A lower bound worked in full for bromine trifluoride (BrF₃), (4e, 4o)

The model geometry is planar C2v, with these bond lengths in Å: Br–F1 1.75; Br–F2, Br–F3 1.81. Angle: F1–Br–F2 86°. H is the Coulomb Hamiltonian of 4 electrons in the 4 natural orbitals of a ¹A₁ CASSCF/cc-pVDZ solution, with 29 inner orbitals (13 a₁, 2 a₂, 6 b₁, 8 b₂) kept full.

Orbitals (C2v labels; main atomic weights):
1 (a₁): σ*(Br–F2, Br–F3); F2/F3 2p 76%, Br 4p 11%
2 (a₁): σ(Br–F1); F1 2p 66%, Br 4p 24%
3 (a₁): σ*(Br–F1); Br 4p 50%, F1 2p 30%
4 (b₂): σ*(Br–F2, Br–F3); Br 4p 58%, F2/F3 2p 33%

With E_pq = Σ_σ a†_pσ a_qσ, and leaving out the constant energy of the nuclei and inner orbitals, H = Σ h_pq E_pq + ½ Σ (pq|rs)(E_pq E_rs − δ_qr E_ps). The integrals below, rounded to whole millihartrees (mEh), define this finite model, whose lower bounds say nothing about the continuum. Those not related to them by permutation symmetry are zero.
h₁₁ = −1565, h₂₂ = −1937, h₃₃ = −1395, h₄₄ = −1146, h₁₂ = 28, h₁₃ = −27, h₂₃ = 78
(11|11) = 462, (22|22) = 628, (33|33) = 618, (44|44) = 477, (11|22) = 280, (11|33) = 301, (11|44) = 449, (22|33) = 601, (22|44) = 314, (33|44) = 346
(12|12) = 21, (13|13) = 18, (14|14) = 151, (23|23) = 201, (24|24) = 16, (34|34) = 17
(11|12) = 38, (11|13) = 10, (11|23) = 50, (12|13) = 10, (12|22) = −43, (12|23) = 23, (12|33) = −43, (12|44) = 27, (13|22) = 23, (13|23) = −30, (13|33) = 11, (13|44) = 3, (14|24) = 36, (14|34) = 24, (22|23) = −160, (23|33) = −121, (23|44) = 64, (24|34) = 14

Enclose its lowest singlet energy E by a trial state and a certificate short enough to check.

Energy bounds are rounded outwards (lower ones down, upper ones up), and floors on eigenvalues and the certificate's constant are rounded down. Gaps come from the printed energies.

The determinant Φ with occupations |2200⟩ has E₀ = 2h₁₁ + 2h₂₂ + (11|11) + (22|22) + 4(11|22) − 2(12|12) = −4836. These orthogonal functions have its spin:
E₃₂²Φ/2, with coupling to Φ (23|23) = 201, lies −2h₂₂ + 2h₃₃ − (22|22) + (33|33) − 4(11|22) + 4(11|33) + 2(12|12) − 2(13|13) = 1164 above it
E₄₁²Φ/2, with coupling to Φ (14|14) = 151, lies −2h₁₁ + 2h₄₄ − (11|11) + (44|44) − 4(11|22) + 4(22|44) + 2(12|12) − 2(24|24) = 999 above it
E₄₁E₄₂Φ, with squared norm 2 and coupling to Φ 2(14|24) = 72
E₃₁E₃₂Φ, with squared norm 2 and coupling to Φ 2(13|23) = −60
E₃₁²E₄₂²Φ/4, with coupling to Φ 0
On Φ and these, H − E₀ has the lower triangle [0; 201, 1164; 151, 0, 999; 72, 0, −6, 2358; −60, −20, 0, 34, 2096; 0, 151, 201, 60, −72, 2199]. The coefficients 1, −0.17, −0.15, −0.03, 0.03, 0.03 give E ≤ −4836 − 62.9532/1.0559 ≤ −4895.62. Full CI, which is numerically exact, gives E ≤ −4896.055, so the correlation energy E₀ − E is 60.055 mEh.

On 4 electrons, H is a sum over pairs of K = (h + h′)/3 + v, where h and h′ act on the pair's two electrons and v is their repulsion. A singlet has on average 3 singlet and 3 triplet pairs. Each costs at least K's lowest eigenvalue for its spin (the D condition). The normalized pair 11 has 2×(−1565)/3 + 462 = −581.3, and 12 has (−1565 − 1937)/3 + 280 ± 21. Here are K's blocks, as rounded lower triangles, each with a floor on its eigenvalues that was proved by exact elimination.
Singlet 11, 12, 13, 22, 23, 33, 44: [−581.3; 66.9, −866.3; 1.4, 86.0, −667.7; 21.0, −47.6, 32.5, −663.3; 14.1, 37.0, −63.7, −189.5, −308.7; 18.0, −42.4, 2.8, 201.0, −134.4, −312.0; 151.0, 50.9, 33.9, 16.0, 19.8, 17.0, −287.0] ≥ −923.9
Singlet 14, 24, 34: [−303.7; 72.3, −697.7; 18.0, 104.0, −484.0] ≥ −748.3
Triplet 12, 13, 23: [−908.3; 66.0, −703.7; 9.0, −3.7, −710.7] ≥ −928.3
Triplet 14, 24, 34: [−605.7; 0.3, −729.7; −30.0, 76.0, −518.0] ≥ −754.8
So E ≥ −3×923.9 − 3×928.3 = −5556.6, a gap of 1100% of the correlation energy.

Holes give the Q condition. The full shell has the Fock elements F₁₁ = −1565 + 462 + 2×280 − 21 + 2×301 − 18 + 2×449 − 151 = 767, F₂₂ = −1937 + 628 + 2×280 − 21 + 2×601 − 201 + 2×314 − 16 = 843, F₃₃ = −1395 + 618 + 2×301 − 18 + 2×601 − 201 + 2×346 − 17 = 1483, F₄₄ = −1146 + 477 + 2×449 − 151 + 2×314 − 16 + 2×346 − 17 = 1365, F₁₂ = −15, F₁₃ = −1 and F₂₃ = 1, and the energy tr(h + F) = −1585. Its 4 holes have −F for h and the same repulsion, and form 3 singlet and 3 triplet pairs.
Singlet 11, 12, 13, 22, 23, 33, 44: [−49.3; 60.8, −235.7; 14.6, 59.7, −431.0; 21.0, −53.7, 32.5, 66.0; 14.1, 46.3, −68.0, −226.7, 26.7; 18.0, −42.4, 16.0, 201.0, −171.6, −370.7; 151.0, 50.9, 33.9, 16.0, 19.8, 17.0, −433.0] ≥ −504.6
Singlet 14, 24, 34: [−110.7; 68.0, −406.0; 27.3, 77.7, −586.3] ≥ −615.2
Triplet 12, 13, 23: [−277.7; 39.7, −467.0; −0.3, −8.0, −375.3] ≥ −475.6
Triplet 14, 24, 34: [−412.7; −4.0, −438.0; −20.7, 49.7, −620.3] ≥ −634.7
So E ≥ −1585 − 3×615.2 − 3×634.7 = −5334.7, a gap of 730%.

Subtracting squares first does better. Let γ_pq = ⟨E_pq⟩ and Γ_pq,rs = Σ_στ ⟨a†_pσ a†_qτ a_sτ a_rσ⟩ = Γ_qp,sr = Γ_rs,pq in a real state, so that ⟨H⟩ = Σ h_pq γ_pq + ½ Σ (pr|qs) Γ_pq,rs. ‖B‖² is ⟨B†B⟩ summed over any spin components, P†_pq = a†_p↑a†_q↓ + a†_q↑a†_p↓ (one term if p = q), and σ_pq = a†_p σ a_q with Pauli's matrices.
s₁ = ‖P†₂₂ − 0.4P†₂₃ + 0.18P†₃₃ − 0.18P†₁₂‖² = 1.4172 − 0.0324γ₁₁ − 1.1924γ₂₂ − 0.1924γ₃₃ + 0.36γ₁₂ − 0.144γ₁₃ + 0.944γ₂₃ + 0.0324Γ₁₂,₁₂ + 0.0324Γ₁₂,₂₁ + 0.5Γ₂₂,₂₂ + 0.16Γ₂₃,₂₃ + 0.16Γ₂₃,₃₂ + 0.0162Γ₃₃,₃₃ − 0.36Γ₁₂,₂₂ + 0.144Γ₁₂,₂₃ + 0.144Γ₁₂,₃₂ − 0.0648Γ₁₂,₃₃ − 0.8Γ₂₂,₂₃ + 0.18Γ₂₂,₃₃ − 0.144Γ₂₃,₃₃
s₂ = ‖P†₂₃ − 0.91P†₂₂ − 0.24P†₁₃ − 0.14P†₃₃‖² = 2.9629 − 0.0576γ₁₁ − 1.8281γ₂₂ − 1.0772γ₃₃ + 0.48γ₁₂ − 0.0672γ₁₃ + 2.1γ₂₃ + 0.0576Γ₁₃,₁₃ + 0.0576Γ₁₃,₃₁ + 0.41405Γ₂₂,₂₂ + Γ₂₃,₂₃ + Γ₂₃,₃₂ + 0.0098Γ₃₃,₃₃ + 0.4368Γ₁₃,₂₂ − 0.48Γ₁₃,₂₃ − 0.48Γ₁₃,₃₂ + 0.0672Γ₁₃,₃₃ − 1.82Γ₂₂,₂₃ + 0.1274Γ₂₂,₃₃ − 0.28Γ₂₃,₃₃
s₃ = ‖P†₁₁ + 0.17P†₁₂ + 0.17P†₄₄ + 0.05P†₁₃‖² = 1.0917 − 1.0314γ₁₁ − 0.0289γ₂₂ − 0.0025γ₃₃ − 0.0289γ₄₄ − 0.34γ₁₂ − 0.1γ₁₃ − 0.017γ₂₃ + 0.5Γ₁₁,₁₁ + 0.0289Γ₁₂,₁₂ + 0.0289Γ₁₂,₂₁ + 0.0025Γ₁₃,₁₃ + 0.0025Γ₁₃,₃₁ + 0.01445Γ₄₄,₄₄ + 0.34Γ₁₁,₁₂ + 0.1Γ₁₁,₁₃ + 0.17Γ₁₁,₄₄ + 0.017Γ₁₂,₁₃ + 0.017Γ₁₂,₃₁ + 0.0578Γ₁₂,₄₄ + 0.017Γ₁₃,₄₄
s₄ = ‖σ₃₃‖² = 3γ₃₃ − 3Γ₃₃,₃₃
s₅ = ‖P†₁₁ + 0.71P†₂₂ + 0.17P†₄₄ + 0.13P†₃₃‖² = 1.5499 − γ₁₁ − 0.5041γ₂₂ − 0.0169γ₃₃ − 0.0289γ₄₄ + 0.5Γ₁₁,₁₁ + 0.25205Γ₂₂,₂₂ + 0.00845Γ₃₃,₃₃ + 0.01445Γ₄₄,₄₄ + 0.71Γ₁₁,₂₂ + 0.13Γ₁₁,₃₃ + 0.17Γ₁₁,₄₄ + 0.0923Γ₂₂,₃₃ + 0.1207Γ₂₂,₄₄ + 0.0221Γ₃₃,₄₄
s₆ = ‖σ₄₄‖² = 3γ₄₄ − 3Γ₄₄,₄₄
s₇ = ‖P†₂₃ + 0.16P†₁₁ + 0.05P†₁₂‖² = 2.0306 − 0.0281γ₁₁ − 1.0025γ₂₂ − γ₃₃ − 0.016γ₁₂ − 0.1γ₁₃ + 0.0128Γ₁₁,₁₁ + 0.0025Γ₁₂,₁₂ + 0.0025Γ₁₂,₂₁ + Γ₂₃,₂₃ + Γ₂₃,₃₂ + 0.016Γ₁₁,₁₂ + 0.32Γ₁₁,₂₃ + 0.1Γ₁₂,₂₃ + 0.1Γ₁₂,₃₂
s₈ = ‖P†₁₃ + 0.92P†₁₂ − 0.21P†₁₁ + 0.04P†₄₄‖² = 3.7385 − 1.8905γ₁₁ − 0.8464γ₂₂ − γ₃₃ − 0.0016γ₄₄ + 0.3864γ₁₂ + 0.42γ₁₃ − 1.84γ₂₃ + 0.02205Γ₁₁,₁₁ + 0.8464Γ₁₂,₁₂ + 0.8464Γ₁₂,₂₁ + Γ₁₃,₁₃ + Γ₁₃,₃₁ + 0.0008Γ₄₄,₄₄ − 0.3864Γ₁₁,₁₂ − 0.42Γ₁₁,₁₃ − 0.0084Γ₁₁,₄₄ + 1.84Γ₁₂,₁₃ + 1.84Γ₁₂,₃₁ + 0.0736Γ₁₂,₄₄ + 0.08Γ₁₃,₄₄

In ⟨H⟩ − 226.5s₁ − 96s₂ − 193s₃ − 95.9s₄ − 24s₅ − 89.8s₆ − 64.5s₇ − 9s₈, these coefficients change:
constant: −1.4172×226.5 − 2.9629×96 − 1.0917×193 − 1.5499×24 − 2.0306×64.5 − 3.7385×9 ≥ −1017.96
γ₁₁: −1565 + 0.0324×226.5 + 0.0576×96 + 1.0314×193 + 24 + 0.0281×64.5 + 1.8905×9 ≈ −1310.24
γ₂₂: −1937 + 1.1924×226.5 + 1.8281×96 + 0.0289×193 + 0.5041×24 + 1.0025×64.5 + 0.8464×9 ≈ −1401.47
γ₃₃: −1395 + 0.1924×226.5 + 1.0772×96 + 0.0025×193 − 3×95.9 + 0.0169×24 + 64.5 + 9 ≈ −1461.32
γ₄₄: −1146 + 0.0289×193 + 0.0289×24 − 3×89.8 + 0.0016×9 ≈ −1409.11
γ₁₂: 56 − 0.36×226.5 − 0.48×96 + 0.34×193 + 0.016×64.5 − 0.3864×9 ≈ −8.45
γ₁₃: −54 + 0.144×226.5 + 0.0672×96 + 0.1×193 + 0.1×64.5 − 0.42×9 ≈ 7.04
γ₂₃: 156 − 0.944×226.5 − 2.1×96 + 0.017×193 + 1.84×9 ≈ −239.58
Γ₁₁,₁₁: 231 − 0.5×193 − 0.5×24 − 0.0128×64.5 − 0.02205×9 ≈ 121.48
Γ₁₂,₁₂: 280 − 0.0324×226.5 − 0.0289×193 − 0.0025×64.5 − 0.8464×9 ≈ 259.3
Γ₁₂,₂₁: 21 − 0.0324×226.5 − 0.0289×193 − 0.0025×64.5 − 0.8464×9 ≈ 0.3
Γ₁₃,₁₃: 301 − 0.0576×96 − 0.0025×193 − 9 ≈ 285.99
Γ₁₃,₃₁: 18 − 0.0576×96 − 0.0025×193 − 9 ≈ 2.99
Γ₂₂,₂₂: 314 − 0.5×226.5 − 0.41405×96 − 0.25205×24 ≈ 154.95
Γ₂₃,₂₃: 601 − 0.16×226.5 − 96 − 64.5 = 404.26
Γ₂₃,₃₂: 201 − 0.16×226.5 − 96 − 64.5 = 4.26
Γ₃₃,₃₃: 309 − 0.0162×226.5 − 0.0098×96 + 3×95.9 − 0.00845×24 ≈ 591.89
Γ₄₄,₄₄: 238.5 − 0.01445×193 − 0.01445×24 + 3×89.8 − 0.0008×9 ≈ 504.76
Γ₁₁,₁₂: 76 − 0.34×193 − 0.016×64.5 + 0.3864×9 ≈ 12.83
Γ₁₁,₁₃: 20 − 0.1×193 + 0.42×9 = 4.48
Γ₁₁,₂₂: 21 − 0.71×24 = 3.96
Γ₁₁,₂₃: 20 − 0.32×64.5 = −0.64
Γ₁₁,₃₃: 18 − 0.13×24 = 14.88
Γ₁₁,₄₄: 151 − 0.17×193 − 0.17×24 + 0.0084×9 ≈ 114.19
Γ₁₂,₁₃: 100 − 0.017×193 − 1.84×9 ≈ 80.16
Γ₁₂,₂₂: −86 + 0.36×226.5 = −4.46
Γ₁₂,₂₃: 46 − 0.144×226.5 − 0.1×64.5 ≈ 6.93
Γ₁₂,₃₁: 20 − 0.017×193 − 1.84×9 ≈ 0.16
Γ₁₂,₃₂: 46 − 0.144×226.5 − 0.1×64.5 ≈ 6.93
Γ₁₂,₃₃: −60 + 0.0648×226.5 ≈ −45.32
Γ₁₂,₄₄: 72 − 0.0578×193 − 0.0736×9 ≈ 60.18
Γ₁₃,₂₂: 46 − 0.4368×96 ≈ 4.07
Γ₁₃,₂₃: −86 + 0.48×96 = −39.92
Γ₁₃,₃₂: −60 + 0.48×96 = −13.92
Γ₁₃,₃₃: 22 − 0.0672×96 ≈ 15.55
Γ₁₃,₄₄: 48 − 0.017×193 − 0.08×9 ≈ 44
Γ₂₂,₂₃: −320 + 0.8×226.5 + 1.82×96 = 35.92
Γ₂₂,₃₃: 201 − 0.18×226.5 − 0.1274×96 − 0.0923×24 ≈ 145.78
Γ₂₂,₄₄: 16 − 0.1207×24 ≈ 13.1
Γ₂₃,₃₃: −242 + 0.144×226.5 + 0.28×96 ≈ −182.5
Γ₃₃,₄₄: 17 − 0.0221×24 ≈ 16.47
Sharing each, unrounded, among its equal moments gives new integrals, and a new K.
Singlet 11, 12, 13, 22, 23, 33, 44: [−630.54; 7.08, −644.29; 4.83, 0.23, −634.88; 3.96, −5.14, 2.88, −624.41; −0.45, 8.11, −28.33, −31.07, −545.74; 14.88, −32.05, 12.65, 145.78, −185.52, 209.56; 114.19, 42.56, 31.11, 13.10, 19.80, 16.47, 70.10] ≥ −649.39
Singlet 14, 24, 34: [−306.45; 61.59, −606.86; 28.17, 38.07, −593.81] ≥ −641.87
Triplet 12, 13, 23: [−644.90; 0.07, −640.86; −1.17, −14.41, −554.26] ≥ −644.93
Triplet 14, 24, 34: [−608.45; −10.41, −638.86; −19.83, 10.07, −627.81] ≥ −644.92
So E ≥ −1017.96 − 3×649.39 − 3×644.93 = −4900.92, a gap of 8.1%, and with the short trial state −4900.92 ≤ E ≤ −4895.62.

What each square buys, with the weights optimized afresh each time:
square | E ≥ with those up to it | E ≥ with all but it
s₁ | −5139 | −4999.2
s₂ | −5071.7 | −4991.7
s₃ | −4987.8 | −4996.6
s₄ | −4962.3 | −4925.8
s₅ | −4940.3 | −4931.2
s₆ | −4927.0 | −4926.7
s₇ | −4912.3 | −4926.7
s₈ | −4900.6 | −4912.3

A semidefinite program over all squares of aa, a†a† and a†a (DQG) certifies −4896.235 (a gap of 0.30%, in 0.03 s). Adding T1 and T2′, the sums of two squares of cubic operators whose three-electron terms cancel, gives −4896.056 (exact but for rounding).